Raising a lower bound a few operators at a time: 6 electrons in 5 orbitals of the singlet [CH]N=CO with its C3–O bond stretched to 2.90 Å

The singlet C₂H₃NO (SMILES [CH]N=CO, with its heavy atoms numbered from the left), with its C3–O bond stretched from 1.36 to 2.90 Å. Bond lengths in Å: C3–H6 1.08. We keep 6 electrons in 5 localized RHF/6-31G* orbitals, and freeze the other 24. Filled in the mean field: 1 = sp(O), 2 = σ(C3–H6), 3 = σ(C3–O). Empty: 4 = σ*(C3–O), 5 = σ*(C3–H6).

Let a_p and b_p remove an up and a down electron from orbital p, and E_pq = a_p†a_q + b_p†b_q. Then H = Σ h_pq E_pq + ½ Σ (pq|rs) (E_pq E_rs − δ_qr E_ps) is defined by these rounded integrals, with h_pq = h_qp and (pq|rs) = (qp|rs) = (rs|pq). Any others are set to zero. That can drop small repulsion integrals. With that and the rounding, this H is only a model of the active space. Energies are in millihartree.
h11 = −3060, h22 = −2389, h33 = −2282, h44 = −1984, h55 = −1435, h12 = −5, h13 = −82, h14 = 52, h15 = 9, h23 = −33, h24 = −15, h25 = −135, h34 = 246, h35 = 59, h45 = −211
(11|11) = 870, (11|22) = 174, (11|33) = 517, (11|44) = 361, (11|55) = 174, (22|22) = 699, (22|33) = 272, (22|44) = 400, (22|55) = 635, (33|33) = 458, (33|44) = 395, (33|55) = 261, (44|44) = 469, (44|55) = 371, (55|55) = 642
(13|13) = 70, (14|14) = 38, (15|15) = 2, (23|23) = 22, (24|24) = 35, (25|25) = 149, (34|34) = 170, (35|35) = 22, (45|45) = 26
(11|13) = −10, (11|15) = 3, (11|23) = 23, (11|24) = 6, (11|25) = 12, (11|34) = −220, (11|35) = −59, (11|45) = 47, (22|12) = −2, (22|13) = 12, (22|14) = −11, (22|15) = −4, (22|23) = −37, (22|24) = −28, (22|25) = 35, (22|34) = 129, (22|35) = 54, (22|45) = −31, (33|13) = 18, (33|14) = −14, (33|15) = −2, (33|23) = 24, (33|24) = 15, (33|25) = 35, (33|34) = −91, (33|35) = −33, (33|45) = 26, (44|13) = 14, (44|14) = −14, (44|15) = −3, (44|23) = 20, (44|24) = 13, (44|25) = 86, (44|34) = 47, (44|35) = −11, (44|45) = −8, (55|12) = −2, (55|13) = 10, (55|14) = −9, (55|15) = −3, (55|23) = −40, (55|24) = −24, (55|25) = −23, (55|34) = 110, (55|35) = 58, (55|45) = −30
(12|13) = 2, (12|14) = −2, (13|14) = −51, (13|15) = −13, (13|23) = 3, (13|24) = 2, (13|25) = 2, (13|34) = 3, (14|15) = 9, (14|23) = −2, (14|25) = −3, (14|34) = −2, (15|34) = −2, (23|24) = 24, (23|25) = 27, (23|35) = −5, (23|45) = 14, (24|25) = 6, (24|34) = 9, (24|35) = 6, (24|45) = 21, (25|34) = 40, (25|35) = −21, (25|45) = −9, (34|35) = 34, (34|45) = −29, (35|45) = 3

E₀ is the lowest energy of this finite-basis H for N↑ = 3 up and N↓ = 3 down electrons. Write u_p = a_p†a_p and d_p = b_p†b_p for the occupations. ⟨H⟩ is linear in the moments, the expectation values of normal-ordered products, which make up the reduced density matrices (RDMs). As H is real, we can take the state to be real, so that a product and its adjoint have the same moment. We also average every state over exchanging up and down, so that ⟨d1⟩ = ⟨u1⟩ and so on. Minimizing ⟨H⟩ over all values of the moments that meet a chosen set of necessary conditions is a semidefinite program, and gives a lower bound (the variational 2-RDM method, or bootstrap).

The N-representability conditions that we impose are:
- Sum rules: ⟨(N↑ − 3)X⟩ = ⟨(N↓ − 3)X⟩ = 0, where X is 1, a_p†a_q or b_p†b_q.
- Box bounds: a product of occupations has a moment between 0 and 1, and any other moment is within ±0.5.
- ⟨A†A⟩ ≥ 0 for each single operator A that is a product of one or two creators or annihilators.
- The square O†O has ⟨O†O⟩ ≥ 0 for every real combination O of the operators in a chosen basis, so that their moment matrix ⟨A†B⟩ is positive semidefinite. It has a block for each way of changing N↑ and N↓, up to exchanging them: a†a (with b†b and 1), a†b, aa, ba, a†a†, a†b†, a and a†. Complete blocks give the P (pair), Q (hole pair) and G (particle–hole) conditions.

This H is small enough to diagonalize, so we do that first. To make a trial state, we take the main kets of the exact lowest state, and optimize and round their amplitudes. This trial state, which we don't normalize, gives an upper bound. In its kets, pq creates the singlet pair a_p†b_q† + a_q†b_p†, and pp creates a_p†b_p†.
ψ = 100|11 22 33⟩ − 42|11 22 44⟩ + 15|11 22 34⟩ − 12|11 22 45⟩ − 8|11 33 55⟩ + 4|11 22 35⟩ − 4|11 22 55⟩ + 4|11 44 55⟩ + 3|11 23 44⟩ − 3|11 25 34⟩ − 2|11 23 55⟩ − 2|11 25 33⟩ + 2|11 25 44⟩ − 2|13 22 44⟩ − |11 24 35⟩ − |11 34 55⟩ − |14 22 33⟩
Its energy is U ≈ −9863.266, and its correlation energy, counted from its first ket, is 96. The orbitals hold 2.00, 1.98, 1.63, 0.35 and 0.05 electrons, each rounded separately. By the gap we mean U minus the lower bound, and by a gain or loss a rise or fall of the lower bound. We also solve with complete blocks beforehand, and use that bound and E₀ to judge our progress and decide when to stop.

We start from 76 operators, and add 4 by a quick search that, after each solve, takes the candidate with the highest estimated gain per operator. That gives this basis:
Complete blocks: a†a, ba
Block a†b†: a1†b1†, a3†b3†, a3†b4†, a4†b4†
The bound is then −9872.74.

At each step we look for single operators or small groups that would rule out the current minimizer, and shortlist them, mainly by cheap estimates that use ψ. We try each candidate by solving again, and keep the one that raises the bound most per operator. Those that we show or work through are picked afterwards: the winner, and a sample that favours large gains and violations. Choices are made before rounding, and ties or very near ties are broken arbitrarily. Gains, losses and computed bounds follow from the rounded gaps, so a very small gain or loss shows as zero. Moments, matrix entries, weights and other diagnostics are each rounded from unrounded values, so they can disagree in the last digits, or show as zero when small. Numbers are computed in floating point unless they are called proved. Proved bounds are rounded outwards, and the windows between them come from the printed numbers, as do percentages. By the minimizer we mean the optimal moments, taken near their analytic centre if they aren't unique.

The dual solution is a certificate: it writes ⟨H⟩ as the bound plus nonnegative terms, such as weighted squares. A term's slack is its value in ψ, so the slacks add up to the gap and show where the bound, or ψ, falls short. In a tight certificate, an operator's square can therefore have a large weight only if the operator nearly annihilates ψ. A certificate's split into squares isn't unique, so squares that we quote in different places can come from different splits. In tables, O combines the new operators, and perhaps some already in the basis, so that its square has a negative average at the minimizer.

Step 1. The gap is 9.47. We try 28 candidates, and show 8.
Terms with most slack, taking at most one from each block: the square of a2†a5 + b2†b5 + 0.53 a2†a4 + 0.53 b2†b4 + … with weight 110 has 2.2; the square of b4a4 + 0.44 b4a3 + 0.44 b3a4 + 0.3 b5a5 + … with weight 188 has 1.4.
add | O | ⟨O†O⟩ | in ψ | gain
a2†b2, a2†b3 | a2†b3 + 0.6 a2†b2 | −0.0070 | 0.0082 | 0.24
a2†b2† | a2†b2† + 0.6 a3†b4† + 0.2 a4†b4† | −0.018 | 0.022 | 0.66
a2†b2†, a4†b3†, a5†b4† | a2†b2† + 0.5 a3†b4† + 0.5 a4†b3† + 0.2 a4†b4† + 0.1 a5†b4† | −0.035 | 0.022 | 1.90
a2†b4† | a2†b4† + 0.6 a3†b3† − 0.3 a3†b4† + 0.2 a4†b4† | −0.0073 | 0.013 | 0.14
a3†b5† | a1†b1† − 0.7 a3†b4† − 0.3 a3†b5† + 0.2 a3†b3† | −0.0092 | 0.0026 | 0.96
a4†b2† | a4†b2† + 0.4 a3†b3† + 0.15 a4†b4† | −0.0028 | 0.0087 | 0.09
a4†b3† | a1†b1† + 0.8 a3†b3† − 0.5 a3†b4† − 0.5 a4†b3† + 0.2 a4†b4† | −0.0058 | 0.015 | 0.40
a4†b5† | a3†b3† + 0.8 a1†b1† − 0.5 a3†b4† + 0.4 a4†b4† + 0.13 a4†b5† | −0.0079 | 0.016 | 0.48
We keep a3†b5†, which puts a pair into σ(C3–O) and σ*(C3–H6). The new certificate has a3†b5† in the square of a1†b1† − 0.48 a3†b4† + 0.41 a3†b3† − 0.14 a3†b5† + …, with weight 201, and its cross terms with a3†b5† supply −23 of the coefficient −132 of ⟨d3a3†a5⟩ in ⟨H⟩.

Step 2. The gap is 8.51. We try 23 candidates, and show 10.
Slack in each block or other part of the certificate, leaving out any that rounds to zero: single operators 0.6, a†a 5.8, ba 1.7, a†b† 0.4.
The minimizer has ⟨u3d3⟩ = 0.773 (0.792 in ψ) and ⟨a3†a4⟩ = 0.050 (0.065 in ψ; coefficient 984 in ⟨H⟩, counting every term with this moment). For A = a3†b3†, B = a3†b4†, C = a4†b4† and D = a4†b5†,
⟨A†A⟩ = 1 − 2⟨u3⟩ + ⟨u3d3⟩ = 0.1456
⟨A†B⟩ = −⟨a3†a4⟩ + ⟨d3a3†a4⟩ = 0.0542, ⟨B†B⟩ = 1 − ⟨u3⟩ − ⟨u4⟩ + ⟨u3d4⟩ = 0.042
⟨A†C⟩ = ⟨a3†b3†b4a4⟩ = −0.3200, ⟨B†C⟩ = −⟨a3†a4⟩ + ⟨d4a3†a4⟩ = −0.0980, ⟨C†C⟩ = 1 − 2⟨u4⟩ + ⟨u4d4⟩ = 0.786
⟨A†D⟩ = ⟨a3†b3†b5a4⟩ = −0.0986, ⟨B†D⟩ = ⟨a3†b4†b5a4⟩ = −0.017, ⟨C†D⟩ = −⟨a4†a5⟩ + ⟨d4a4†a5⟩ = −0.010, ⟨D†D⟩ = 1 − ⟨u4⟩ − ⟨u5⟩ + ⟨u4d5⟩ = 0.81
So O = A − 0.4B + 0.36C + 0.1D has ⟨O†O⟩ = −0.0023, against 0.013 in ψ.
Adding a4†b5† gains 0.61.
Other candidates:
add | O | ⟨O†O⟩ | in ψ | gain
a2†b2, a2†b3 | a2†b3 + 0.6 a2†b2 | −0.0059 | 0.0082 | 0.26
a2†b2, a2†b3, a3†b3 | a2†b3 + 0.5 a2†b2 − 0.2 a3†b3 | −0.0069 | 0.010 | 0.28
a4a2, a5a2, a4a3, a5a3 | a5a2 + 0.4 a4a3 − 0.4 a5a3 − 0.3 a4a2 | −0.0012 | 0.00042 | 0.11
a2†b2† | a2†b2† + 0.7 a3†b3† + 0.4 a4†b4† | −0.027 | 0.030 | 0.79
a2†b2†, a4†b5†, a5†b4† | a3†b3† + 0.9 a2†b2† + 0.5 a4†b4† + 0.1 a4†b5† + 0.1 a5†b4† | −0.062 | 0.018 | 2.74
a2†b2†, a4†b5†, a5†b4†, a5†b5† | a2†b2† + a3†b3† + 0.5 a4†b4† + 0.1 a4†b5† + 0.1 a5†b4† + 0.1 a5†b5† | −0.082 | 0.0064 | 4.06
a2†b2†, a4†b5†, a5†b5† | a2†b2† + 0.8 a3†b3† + 0.4 a4†b4† + 0.1 a4†b5† + 0.1 a5†b5† | −0.055 | 0.011 | 3.01
a4†b2† | a4†b2† + 0.7 a3†b3† − 0.5 a3†b4† − 0.2 a3†b5† + 0.2 a4†b4† | −0.010 | 0.010 | 0.10
a5†b4† | a3†b3† − 0.6 a3†b4† + 0.3 a4†b4† − 0.2 a3†b5† + 0.1 a5†b4† | −0.0062 | 0.0087 | 0.70
We keep a2†b2†, a4†b5†, a5†b4† and a5†b5†. To see why a2†b2† and a5†b5† go together, note that a2†b2†|11 33 55⟩ = a5†b5†|11 22 33⟩. These kets have amplitudes −8 and 100 in ψ, so they cancel in a2†b2† + 0.08 a5†b5†. Its square averages to 0.000053 in ψ, against 0.0065 for a2†b2† alone. The new certificate has a5†b5† in the square of a2†b2† + 0.23 a3†b3† + 0.15 a4†b4† + 0.1 a5†b5† + …, with weight 218, and its cross terms with a5†b5† supply 10 of the coefficient 44 of ⟨a3†b3†b5a5⟩ in ⟨H⟩.

Step 3. The gap is 4.45. We try 21 candidates, and show 7.
Terms with most slack: the square of u2 + d2 + 0.91 u4 − 3.33 + … with weight 120 has 0.7; the square of a2†b2† + 0.73 a1†b1† + 0.16 a3†b3† + 0.13 a4†b4† + … with weight 168 has 0.6; the square of b5a5 + 0.79 b4a4 + 0.48 b4a3 + 0.48 b3a4 + … with weight 127 has 0.20.
For A = a3†b1† and B = a3†b3†,
⟨A†A⟩ = 1 − ⟨u1⟩ − ⟨u3⟩ + ⟨u1d3⟩ = 0
⟨A†B⟩ = −⟨a1†a3⟩ + ⟨d3a1†a3⟩ = −0.0098, ⟨B†B⟩ = 1 − 2⟨u3⟩ + ⟨u3d3⟩ = 0.15
So O = A + 0.06B has ⟨O†O⟩ = −0.00064, against 0.00011 in ψ.
Adding a3†b1† gains 0.08.
Other candidates:
add | O | ⟨O†O⟩ | in ψ | gain
a1†b3, a1†b4 | a1†b4 + 0.7 a1†b3 | −0.0013 | 0.00013 | 0.05
a2†b3† | a2†b3† + a3†b3† + 0.4 a4†b4† + 0.15 a4†b5† + 0.1 a5†b4† | −0.0085 | 0.0062 | 0.12
a2†b3†, a3†b2† | a3†b3† + 0.9 a2†b3† + 0.9 a3†b2† + 0.5 a4†b4† + 0.2 a4†b5† + 0.2 a5†b4† | −0.029 | 0.0065 | 0.18
a3†b2† | a3†b2† + a3†b3† + 0.4 a4†b4† + 0.15 a5†b4† + 0.1 a4†b5† | −0.0085 | 0.0062 | 0.15
a4†b2† | a4†b2† + 0.6 a3†b3† − 0.6 a3†b4† − 0.2 a3†b5† + 0.17 a4†b4† + 0.06 a5†b4† | −0.0043 | 0.0059 | 0.08
a4†b3† | a2†b2† + 0.8 a3†b4† − 0.6 a3†b3† + 0.5 a4†b3† + 0.3 a3†b5† + 0.1 a5†b5† | −0.0044 | 0.0093 | 0.33
We keep a4†b3†, which puts a pair into σ(C3–O) and σ*(C3–O).

Step 4. The gap is 4.12. We try 20 candidates, and show 6.
The minimizer has ⟨a3†a4⟩ = 0.060 (0.065 in ψ; coefficient 984 in ⟨H⟩). For A = a1†b4 and B = a1†b3,
⟨A†A⟩ = ⟨u4⟩ − ⟨u1d4⟩ = 0.0004
⟨A†B⟩ = ⟨a3†a4⟩ − ⟨d1a3†a4⟩ = −0.0017, ⟨B†B⟩ = ⟨u3⟩ − ⟨u1d3⟩ = 0.0017
So O = A + 0.7B has ⟨O†O⟩ = −0.0011, against 0.00013 in ψ.
Adding a1†b3 and a1†b4 gains 0.07.
Other candidates:
add | O | ⟨O†O⟩ | in ψ | gain
a1†b2† | a1†b2† + 0.45 a3†b3† + 0.18 a4†b4† + 0.05 a4†b5† + 0.05 a5†b4† | −0.00079 | 0.00048 | 0.01
a2†b3†, a3†b2† | a3†b3† + 0.9 a2†b3† + 0.9 a3†b2† + 0.5 a4†b4† + 0.2 a4†b5† + 0.2 a5†b4† | −0.013 | 0.0065 | 0.18
a2†b5† | a1†b1† − 0.3 a2†b5† − 0.16 a3†b4† − 0.1 a2†b2† − 0.03 a3†b5† | −0.000091 | 0.00059 | 0.02
a3†b2† | a3†b2† + 0.7 a3†b3† + 0.34 a4†b4† + 0.3 a4†b3† + 0.11 a4†b5† + 0.1 a5†b4† | −0.0037 | 0.0040 | 0.09
a5†b3† | a3†b4† + a4†b3† − 0.9 a3†b3† + 0.3 a3†b5† + 0.3 a5†b3† − 0.1 a4†b4† | −0.0013 | 0.0031 | 0.16
We keep a5†b3†, which puts a pair into σ(C3–O) and σ*(C3–H6). The new certificate has a5†b3† in the square of a3†b3† + 0.61 a1†b1† − 0.57 a3†b4† − 0.17 a5†b3† + …, with weight 123, and its cross terms with a5†b3† supply −42 of the coefficient −132 of ⟨d3a3†a5⟩ in ⟨H⟩.

Step 5. The gap is 3.96. We try 20 candidates, and show 9.
Slack by part: single operators 0.04, a†a 2.76, ba 0.47, a†b† 0.69.
(a) The minimizer has ⟨d2a2†a3⟩ = −0.0098 (−0.0124 in ψ; coefficient −148 in ⟨H⟩) and ⟨u3⟩ = 0.820 (0.814 in ψ). For A = a2†b2†, B = a3†b2† and C = a5†b5†,
⟨A†A⟩ = 1 − 2⟨u2⟩ + ⟨u2d2⟩ = 0.00918
⟨A†B⟩ = −⟨a2†a3⟩ + ⟨d2a2†a3⟩ = 0.00252, ⟨B†B⟩ = 1 − ⟨u2⟩ − ⟨u3⟩ + ⟨u2d3⟩ = 0.0061
⟨A†C⟩ = ⟨a2†b2†b5a5⟩ = −0.0847, ⟨B†C⟩ = ⟨a2†b3†b5a5⟩ = 0.0120, ⟨C†C⟩ = 1 − 2⟨u5⟩ + ⟨u5d5⟩ = 0.962
So O = A − 0.6B + 0.1C has ⟨O†O⟩ = −0.00041, against 0.0011 in ψ.
Adding a3†b2† gains 0.14.
(b) The minimizer has ⟨d2a2†a3⟩ = −0.0098 (−0.0124 in ψ; coefficient −148 in ⟨H⟩) and ⟨u3⟩ = 0.820 (0.814 in ψ). For A = a2†b2†, B = a2†b3†, C = a3†b4† and D = a5†b5†,
⟨A†A⟩ = 1 − 2⟨u2⟩ + ⟨u2d2⟩ = 0.0092
⟨A†B⟩ = −⟨a2†a3⟩ + ⟨d2a2†a3⟩ = 0.0025, ⟨B†B⟩ = 1 − ⟨u2⟩ − ⟨u3⟩ + ⟨u2d3⟩ = 0.0061
⟨A†C⟩ = ⟨a2†b2†b4a3⟩ = 0.0057, ⟨B†C⟩ = ⟨a2†b3†b4a3⟩ = −0.0030, ⟨C†C⟩ = 1 − ⟨u3⟩ − ⟨u4⟩ + ⟨u3d4⟩ = 0.032
⟨A†D⟩ = ⟨a2†b2†b5a5⟩ = −0.0847, ⟨B†D⟩ = ⟨a2†b3†b5a5⟩ = 0.012, ⟨C†D⟩ = ⟨a3†b4†b5a5⟩ = −0.005, ⟨D†D⟩ = 1 − 2⟨u5⟩ + ⟨u5d5⟩ = 0.96
So O = A − 0.6B − 0.2C + 0.1D has ⟨O†O⟩ = −0.0019, against 0.0036 in ψ.
Adding a2†b3† gains 0.14.
Gains from other candidates: a1†b3 and a1†b4 → 0.07; a2†b5, a3†b3 and a3†b4 → 0.04; a1†b2† → 0.01; a1†b3† → 0.15; a2†b3† and a3†b2† → 0.27; a2†b5† → 0.04; a3†b1† → 0.15.
We keep a1†b3†, which puts a pair into sp(O) and σ(C3–O). Note that a1†b3†|13 22 44⟩ = −a3†b3†|11 22 44⟩. These kets have amplitudes −2 and −42 in ψ, so they cancel in a1†b3† + 0.048 a3†b3†. Its square averages to 0.000059 in ψ, against 0.00031 for a1†b3† alone. The new certificate has a1†b3† in the square of a1†b3† + 0.09 a1†b1† + 0.04 a3†b3† + …, with weight 317, and its cross terms with a1†b3† supply −83 of the coefficient −328 of ⟨a1†a3⟩ in ⟨H⟩.

Step 6. The gap is 3.81. We try 20 candidates, and show 8.
(a) The minimizer has ⟨d2a2†a3⟩ = −0.0098 (−0.0124 in ψ; coefficient −148 in ⟨H⟩) and ⟨u3⟩ = 0.819 (0.814 in ψ). For A = a2†b2†, B = a2†b3†, C = a3†b2† and D = a5†b5†,
⟨A†A⟩ = 1 − 2⟨u2⟩ + ⟨u2d2⟩ = 0.0091
⟨A†B⟩ = −⟨a2†a3⟩ + ⟨d2a2†a3⟩ = 0.0026, ⟨B†B⟩ = 1 − ⟨u2⟩ − ⟨u3⟩ + ⟨u2d3⟩ = 0.0058
⟨A†C⟩ = −⟨a2†a3⟩ + ⟨d2a2†a3⟩ = 0.0026, ⟨B†C⟩ = ⟨a2†b3†b2a3⟩ = 0.0002, ⟨C†C⟩ = 1 − ⟨u2⟩ − ⟨u3⟩ + ⟨u2d3⟩ = 0.0058
⟨A†D⟩ = ⟨a2†b2†b5a5⟩ = −0.085, ⟨B†D⟩ = ⟨a2†b3†b5a5⟩ = 0.012, ⟨C†D⟩ = ⟨a2†b3†b5a5⟩ = 0.012, ⟨D†D⟩ = 1 − 2⟨u5⟩ + ⟨u5d5⟩ = 0.96
So O = A − 0.5B − 0.5C + 0.1D has ⟨O†O⟩ = −0.0029, against 0.0020 in ψ.
Adding a2†b3† and a3†b2† gains 0.27, and separately they gain 0.14 and 0.14.
(b) The minimizer has ⟨a2†b3†b5a3⟩ = 0.013 (0.001 in ψ; coefficient −20 in ⟨H⟩). For A = a3†b3, B = a2†b5 and C = a3†b4,
⟨A†A⟩ = ⟨u3⟩ − ⟨u3d3⟩ = 0.021
⟨A†B⟩ = −⟨a2†b3†b5a3⟩ = −0.0135, ⟨B†B⟩ = ⟨u5⟩ − ⟨u2d5⟩ = 0.008
⟨A†C⟩ = ⟨a3†a4⟩ − ⟨d3a3†a4⟩ = −0.052, ⟨B†C⟩ = −⟨a2†b4†b5a3⟩ = 0.003, ⟨C†C⟩ = ⟨u4⟩ − ⟨u3d4⟩ = 0.15
So O = A + 0.8B + 0.3C has ⟨O†O⟩ = −0.012, against 0.0069 in ψ.
Adding a2†b5, a3†b3 and a3†b4 gains 0.03.
Gains from other candidates: a2†a5†, a3†a4† and a3†a5† → 0.04; a1†b2† → 0.02; a2†b1† → 0.02; a3†b2† → 0.14; a2†b3† → 0.14; a5†b2† → 0.03.
We keep a3†b2†, which puts a pair into σ(C3–H6) and σ(C3–O). Since a3†b2† puts an electron into the nearly full σ(C3–H6), it nearly annihilates ψ, and its square averages to only 0.0035 there. The new certificate has a3†b2† in the square of a2†b2† − 0.25 a3†b2† + 0.09 a5†b5† + 0.09 a1†b3† + …, with weight 311, and its cross terms with a3†b2† supply −15 of the coefficient −84 of ⟨a2†b3†b5a5⟩ in ⟨H⟩.

Step 7. The gap is 3.67. We try 20 candidates, and show 11.
(a) The minimizer has ⟨a2†b3†b5a3⟩ = 0.016 (0.001 in ψ; coefficient −20 in ⟨H⟩). For A = a3†b3, B = a2†b5 and C = a3†b4,
⟨A†A⟩ = ⟨u3⟩ − ⟨u3d3⟩ = 0.022
⟨A†B⟩ = −⟨a2†b3†b5a3⟩ = −0.016, ⟨B†B⟩ = ⟨u5⟩ − ⟨u2d5⟩ = 0.008
⟨A†C⟩ = ⟨a3†a4⟩ − ⟨d3a3†a4⟩ = −0.053, ⟨B†C⟩ = −⟨a2†b4†b5a3⟩ = 0.000, ⟨C†C⟩ = ⟨u4⟩ − ⟨u3d4⟩ = 0.15
So O = A + 0.9B + 0.3C has ⟨O†O⟩ = −0.019, against 0.0081 in ψ.
Adding a2†b5, a3†b3 and a3†b4 gains 0.06.
(b) The minimizer has ⟨a3†a4⟩ = 0.0622 (0.0648 in ψ; coefficient 984 in ⟨H⟩) and ⟨u3⟩ = 0.818 (0.814 in ψ). For A = a1†b3† and B = a1†b4†,
⟨A†A⟩ = 1 − ⟨u1⟩ − ⟨u3⟩ + ⟨u1d3⟩ = 0.0005
⟨A†B⟩ = −⟨a3†a4⟩ + ⟨d1a3†a4⟩ = 0.0014, ⟨B†B⟩ = 1 − ⟨u1⟩ − ⟨u4⟩ + ⟨u1d4⟩ = 0.0008
So O = A − 0.9B has ⟨O†O⟩ = −0.0014, against 0.00010 in ψ.
Adding a1†b4† gains 0.15.
(c) The minimizer has ⟨u3⟩ = 0.818 (0.814 in ψ) and ⟨a2†a5†a4a3⟩ = −0.0041 (−0.0031 in ψ; coefficient 32 in ⟨H⟩). For A = a3†a4†, B = a2†a5† and C = a3†a5†,
⟨A†A⟩ = 1 − ⟨u3⟩ − ⟨u4⟩ + ⟨u3u4⟩ = 0.0135
⟨A†B⟩ = ⟨a2†a5†a4a3⟩ = −0.00406, ⟨B†B⟩ = 1 − ⟨u2⟩ − ⟨u5⟩ + ⟨u2u5⟩ = 0.0014
⟨A†C⟩ = −⟨a4†a5⟩ + ⟨u3a4†a5⟩ = −0.0467, ⟨B†C⟩ = −⟨a2†a3⟩ + ⟨u5a2†a3⟩ = 0.0097, ⟨C†C⟩ = 1 − ⟨u3⟩ − ⟨u5⟩ + ⟨u3u5⟩ = 0.163
So O = A + 0.8B + 0.2C has ⟨O†O⟩ = −0.0012, against 0.00081 in ψ.
Adding a2†a5†, a3†a4† and a3†a5† gains 0.03.
Gains from other candidates: a2†b5, a3†b4 and a4†b3 → 0.06; a1†b2† → 0.02; a2†b1† → 0.03; a2†b3† → 0.13; a2†b4† → 0.06; a3†b1† → 0.01; a4†b2† → 0.11; a5†b1† → 0.00.
We keep a1†b4†, which puts a pair into sp(O) and σ*(C3–O). Since a1†b4† puts an electron into the nearly full sp(O), it nearly annihilates ψ, and its square averages to only 0.0001 there. The new certificate has a1†b4† in the square of a1†b3† − 0.48 a1†b4† − 0.21 a1†b1† − 0.06 a3†b3† + …, with weight 351, and its cross terms with a1†b4† supply 339 of the coefficient 984 of ⟨a3†a4⟩ in ⟨H⟩.

Step 8. The gap is 3.52. We try 18 candidates, and show 6.
add | O | ⟨O†O⟩ | in ψ | gain
a2†b5, a3†b4, a4†b3 | a2†b5 + 0.8 a3†b4 − 0.4 a4†b3 | −0.015 | 0.015 | 0.05
a1†b2† | a1†b2† − 0.9 a4†b3† + 0.3 a3†b3† − 0.3 a5†b3† | −0.0029 | 0.0010 | 0.01
a2†b3† | a3†b2† + 0.9 a2†b3† + 0.5 a4†b3† + 0.1 a4†b4† + 0.1 a4†b5† + 0.1 a5†b4† | −0.0028 | 0.011 | 0.12
a2†b4† | a2†b2† + 0.9 a4†b3† − 0.7 a2†b4† − 0.4 a3†b3† + 0.3 a5†b3† + 0.1 a5†b5† | −0.0012 | 0.0043 | 0.08
a4†b2† | a2†b2† − 0.6 a4†b2† − 0.5 a3†b2† − 0.2 a4†b3† + 0.1 a5†b5† + 0.06 a3†b5† | −0.0011 | 0.0042 | 0.10
a5†b1† | a5†b1† + 0.07 a5†b3† | −0.00021 | 0.00014 | 0.02
We keep a2†b3†, which puts a pair into σ(C3–H6) and σ(C3–O).

Step 9. The gap is 3.40. We try 17 candidates, and show 10.
(a) The minimizer has ⟨u3⟩ = 0.818 (0.814 in ψ) and ⟨u2d4⟩ = 0.162 (0.170 in ψ). For A = a4†b3†, B = a2†b4†, C = a3†b3† and D = a5†b3†,
⟨A†A⟩ = 1 − ⟨u3⟩ − ⟨u4⟩ + ⟨u3d4⟩ = 0.03161
⟨A†B⟩ = ⟨a2†b4†b3a4⟩ = −0.00269, ⟨B†B⟩ = 1 − ⟨u2⟩ − ⟨u4⟩ + ⟨u2d4⟩ = 0.00252
⟨A†C⟩ = −⟨a3†a4⟩ + ⟨d3a3†a4⟩ = 0.05275, ⟨B†C⟩ = ⟨a2†b4†b3a3⟩ = −0.00590, ⟨C†C⟩ = 1 − 2⟨u3⟩ + ⟨u3d3⟩ = 0.1606
⟨A†D⟩ = −⟨a4†a5⟩ + ⟨d3a4†a5⟩ = −0.04285, ⟨B†D⟩ = ⟨a2†b4†b3a5⟩ = 0.00725, ⟨C†D⟩ = −⟨a3†a5⟩ + ⟨d3a3†a5⟩ = 0.0128, ⟨D†D⟩ = 1 − ⟨u3⟩ − ⟨u5⟩ + ⟨u3d5⟩ = 0.1634
So O = A − 0.7B − 0.4C + 0.32D has ⟨O†O⟩ = −0.00041, against 0.0035 in ψ.
Adding a2†b4† gains 0.14.
(b) The minimizer has ⟨a2†b3†b5a4⟩ = −0.04 (−0.01 in ψ; coefficient 24 in ⟨H⟩). For A = a2†b5, B = a3†b4 and C = a4†b3,
⟨A†A⟩ = ⟨u5⟩ − ⟨u2d5⟩ = 0.008
⟨A†B⟩ = −⟨a2†b4†b5a3⟩ = 0.002, ⟨B†B⟩ = ⟨u4⟩ − ⟨u3d4⟩ = 0.150
⟨A†C⟩ = −⟨a2†b3†b5a4⟩ = 0.044, ⟨B†C⟩ = −⟨a3†b3†b4a4⟩ = 0.332, ⟨C†C⟩ = ⟨u3⟩ − ⟨u3d4⟩ = 0.80
So O = A + 0.8B − 0.4C has ⟨O†O⟩ = −0.012, against 0.015 in ψ.
Adding a2†b5, a3†b4 and a4†b3 gains 0.05.
Gains from other candidates: a2†a5†, a3†a4† and a3†a5† → 0.03; a1†b2† → 0.02; a1†b5† → 0.09; a2†b1† → 0.02; a2†b4† and a4†b2† → 0.23; a2†b5† → 0.05; a4†b2† → 0.13; a5†b2† → 0.05.
We keep a2†b4†, which puts a pair into σ(C3–H6) and σ*(C3–O).

With 12 operators added, the bound is −9866.53 and the gap is 3.26. We stop here, because little is left to gain in this way.

Gains from completing one block: a†b → 0.45; aa → 0.04; a†a† → 0.12; a†b† → 0.29.
Completing every block, which gives all of P, Q and G, would leave a gap of 2.545. Adding the T1 and T2 conditions as well, ⟨O†O + OO†⟩ ≥ 0 for every cubic O, would leave 1.565.

To see which of the first 8 choices still matter, we take each out of the final basis in turn:
operators | gain when added | loss if removed now
a3†b5† | 0.96 | 0.19
a2†b2†, a4†b5†, a5†b4†, a5†b5† | 4.06 | 4.47
a4†b3† | 0.33 | 0.49
a5†b3† | 0.16 | 0.33
a1†b3† | 0.15 | 0.29
a3†b2† | 0.14 | 0.16
a1†b4† | 0.15 | 0.15
a2†b3† | 0.12 | 0.18

The sum-of-squares certificate for the conditions that we chose, rounded to rational numbers and verified in exact arithmetic, proves E₀ ≥ −9866.54. These are some of its main squares:
weight | operator | slack
826 | u2 + 0.94 u5 + 0.44 u4 − 1.62 + … | 0.21
815 | d2 + 0.93 d5 + 0.43 d4 − 1.45 + … | 0.19
476 | a2†a5 + 0.81 b2†b5 + 0.18 u4 + 0.14 a3†a4 + … | 0.29
284 | b5a2 − 0.82 b2a5 − 0.28 b4a2 + 0.24 b2a4 + … | 0.12
174 | a3†b3† − 0.53 a4†b3† − 0.4 a3†b4† + 0.28 a4†b4† + … | 0.05
88 | b2a5 + 0.66 b4a4 + 0.39 b3a4 + 0.33 b4a3 + … | 0.08
Note that u2|11 22 33⟩ = |11 22 33⟩. So this ket of ψ is annihilated by u2 − 1. Its square averages to 0.009 in ψ, against 1.0 for u2 alone.

With the trial state, we have proved −9866.54 ≤ E₀ ≤ −9863.26, a window of 3.28, or 3.4% of ψ's correlation energy. Our earlier diagonalization gave E₀ ≈ −9864.83, so the lower bound is off by 1.71 and the upper by 1.57.